Barta's bound for the XY model on an elongated triangular gyrobicupola

For 18 spins 1/2, H = Σ (−SᵢˣSⱼˣ − SᵢʸSⱼʸ) over 36 bonds: the path 1–2–…–6, the path 7–8–…–12, 1–6, 1–7, 1–13, 2–8, 2–13, 3–9, 3–14, 4–10, 4–14, 5–11, 5–15, 6–12, 6–15, 7–12, 7–18, 8–16, 9–16, 10–17, 11–17, 12–18, 13–14, 13–15, 14–15, 16–17, 16–18, 17–18. Bound the lowest energy E with total Sᶻ = 0, and the step from E to the lowest energy with Sᶻ = 1.

Bounds are rounded outwards (lower ones down, upper ones up) unless marked “about”, and the stars' minima are rounded down. Errors and the step's range come from the printed bounds.

Every exchange element is −1/2, though the graph has odd loops, so E ≥ min Hψ/ψ for any ψ > 0 on the 48,620 configurations with 9 spins down. If a counts antiparallel bonds, ψ = 1 has Hψ/ψ = −0.5a. As a is at most 28 and averages 36×2×9×9/(18×17) = 324/17, −14 ≤ E ≤ −9.529.

Take ψ = tᵃ with t = 1.1. Exchanging an antiparallel bond's spins adds −½t^(the change in a) to the diagonal energy. The worst configuration at each a:
a | configurations | down spins of the worst | Hψ/ψ
28 | 36 | {2,4,6,7,9,11,13,15,16} | −½(4 + 8t⁻² + 12t⁻⁴ + 4t⁻⁶) ≥ −10.533
26 | 510 | {2,4,7,9,11,12,13,15,16} | −½(t² + 6 + 11t⁻² + 8t⁻⁴) ≥ −10.883
24 | 2980 | {1,3,4,5,8,11,12,13,16} | −½(4t² + 6 + 10t⁻² + 4t⁻⁴) ≥ −10.919
22 | 8082 | {1,4,7,9,11,12,13,14,16} | −½(6t² + 8 + 8t⁻²) ≥ −10.936
20 | 13,644 | {4,5,7,8,11,12,13,14,16} | −½(10t² + 8 + 2t⁻²) ≥ −10.877
18 | 12,524 | {7…15} | −½(18t²) ≥ −10.890
16 | 7428 | {1,2,4,5,7,8,10,11,13} | −½(4t⁴ + 12t²) ≥ −10.189
14 | 2604 | {1,2,7…13} | −½(8t⁴ + 6t²) ≥ −9.487
12 | 660 | {1,2,5,6,8,9,13,15,16} | −½(t⁶ + 10t⁴ + t²) ≥ −8.812
10 | 150 | {1,2,3,7,8,9,13,14,16} | −½(2t⁶ + 4t⁴ + 4t²) ≥ −7.120
6 | 2 | {1…6,13,14,15} | −½(6t⁶) ≥ −5.315
So E ≥ −10.936. Raising t worsens the row a = 22, and lowering it a = 24. Numerically, those values of a hold 30% and 19% of the true state's weight.

For comparison, a star of d bonds with Sᶻ = m has its lowest level at −Δ/4 − ½√((d+1)²/4 + (Δ² − 1)m²) if |m| ≤ (d − 1)/2, where Δ = 0 is the zz coupling. Its polarized states, at Δd/4, lie higher. H is half the sum of the stars of 4 bonds around every site, with the minima −½√(2.5² − 1×0.5²), so E ≥ ½(−18×1.225) = −11.025.

The eigenvector certifies −10.14944 ≤ E ≤ −10.14943. Barta's and Rayleigh's bounds, each optimized, with parameters counted after symmetry and errors relative to that upper end:
  tᵃ (1 parameter, 0.1 s): −10.935 (7.7%) and −10.071 (0.77%)
  a factor per bond (5 parameters, 0.1 s): −10.916 (7.6%) and −10.081 (0.67%)
  + pairs at distance 2 (10 parameters, 0.2 s): −10.480 (3.3%) and −10.1427 (0.066%)
  + all pairs (16 parameters, 0.3 s): −10.323 (1.7%) and −10.1474 (0.020%)
Rayleigh's best t is about 1.148, and at its unrounded value Barta's bound is about −11.9.

With 8 spins down, such functions give [−10.218, −10.0145]. So by them alone the step lies between −10.218 + 10.1474 = −0.0706 and −10.0145 + 10.323 = 0.3085, which doesn't even show its sign. That sector's eigenvector certifies [−10.01688, −10.01687], and the two eigenvectors narrow the difference to [0.13255, 0.13257].